The one-dimensional soft-Coulomb model of [Li–H]²⁺

Two electrons on a continuous line repel by w(r) = 1/√(r² + 1), in atomic units. Fixed nuclei of charges 3 and 1 at x = −1.5 and 1.5 attract each with v(x) = −3/√((x + 1.5)² + 1) − 1/√((x − 1.5)² + 1). E is the lowest singlet, and E′ the lowest triplet. Nuclear repulsion is not included.

Bounds, including those on v, orbital energies and Onsager's cost, are rounded outwards (lower ones down, upper ones up). Gaps and the percentage recovered come from the printed numbers.

Cutting the line at ±9 with Neumann conditions can only lower E, and v ≥ −0.492 outside. With one or two electrons out there, their repulsion dropped and the rest bounded as below, the energy is at least −2.675 − 0.492 = −3.167 or −2 × 0.492 = −0.984. So a lower bound for |x| < 9 holds on the whole line, up to −3.167.

At the nuclei, v(−1.5) = −3 − 1/√10 = −3.316 and v(1.5) = −3/√10 − 1 = −1.949. Inside the cuts, orbitals 1 to 6 have energies of at least −2.675, −1.831, −1.411, −1.005, −0.739, −0.578. Dropping w gives E ≥ −2 × 2.675 = −5.350.

Onsager: w is positive definite, so the two electrons with countercharges 1.5 and 0.3 at −1.5 and 1.5 have energy ≥ 0, self-terms included. In place of their repulsion, v becomes −1.5/√((x + 1.5)² + 1) − 0.7/√((x − 1.5)² + 1), at a cost of ½(2 + 1.5² + 0.3²)w(0) + 0.45w(3) ≤ 2.313. The new levels inside the cuts give E ≥ −2 × 1.324 − 2.313 = −4.961, recovering 51% of w's effect (about 0.763).

A preliminary trial state gives E ≤ −4.58. Bazley's inequality w ≥ P[P(w + c)⁻¹P]⁻¹P − c holds for any projection P and shift c > 0. If P keeps the orbital products with energy under the cutoff −4.58 + c, all others stay at or above −4.58, and a finite matrix gives the bound. For the orbitals (1,1) alone, ⟨w⟩ ≈ 0.784 would become 1/1.27956 − 0.05 ≈ 0.732 at c = 0.05. The cutoff −4.53 keeps one singlet and gives −4.618. The best trial state's main configurations in the first eight orbitals have these uncertified weights.
orbitals | energy | in that matrix's lowest state | in the best trial state (hard-wall orbitals)
(1,1) | −2 × 2.675 = −5.350 | 1.0000 | 0.9800
(1,3) | −2.675 − 1.411 = −4.086 | left out | 0.0073
(1,2) | −2.675 − 1.831 = −4.506 | left out | 0.0055
(2,2) | −2 × 1.831 = −3.662 | left out | 0.0035
(1,4) | −2.675 − 1.005 = −3.680 | left out | 0.0017
(2,3) | −1.831 − 1.411 = −3.242 | left out | 0.0007
(1,6) | −2.675 − 0.578 = −3.253 | left out | 0.0003
all others | – | under 0.0005 | 0.0010

Rayleigh–Ritz with walls at ±9 gives upper bounds, and gaps are relative to w's effect, 0.763.
c | cutoff | Neumann states | lower | upper | gap | time
0.05 | −4.53 | 1 | −4.618 | −4.564 | 7.1% | 20 ms
0.7 | −3.88 | 3 | −4.593 | −4.574 | 2.5% | 20 ms
1.5 | −3.08 | 9 | −4.5883 | −4.5843 | 0.52% | 20 ms
3 | −1.58 | 31 | −4.58718 | −4.58641 | 0.10% | 20 ms
5 | 0.42 | 89 | −4.58701 | −4.58683 | 0.024% | 30 ms
10 | 5.42 | 225 | −4.586964 | −4.586951 | 0.0017% | 60 ms
So −4.586964 ≤ E ≤ −4.586951. The trial state has ⟨w⟩ ≈ 0.734 and largest natural occupations 1.9896, 0.0097, 0.0007, under 0.0001, with 1.87 and 0.13 electrons nearest to x = −1.5 and 1.5.

The same method encloses the other state.
state | bound without w (inside the cuts) | main orbitals and weight | lower | upper | minus E
lowest triplet | −4.506 | (1,2), 95% | −4.0527761 | −4.0527710 | [0.5341749, 0.5341930]

Moving the two nuclei gives:
distance | nuclear repulsion | that plus E | E′ − E
2 | 3w(2) = 1.3416 | [−3.56793, −3.56792] | [0.60314, 0.60316]
2.5 | 3w(2.5) = 1.1142 | [−3.61273, −3.61271] | [0.55041, 0.55043]
3 | 3w(3) = 0.9486833 | [−3.638281, −3.638267] | [0.5341749, 0.5341930]
3.5 | 3w(3.5) = 0.8242 | [−3.65892, −3.65891] | [0.54324, 0.54327]
4.5 | 3w(4.5) = 0.6508 | [−3.69569, −3.69567] | [0.59454, 0.59457]
The total falls at each step outwards.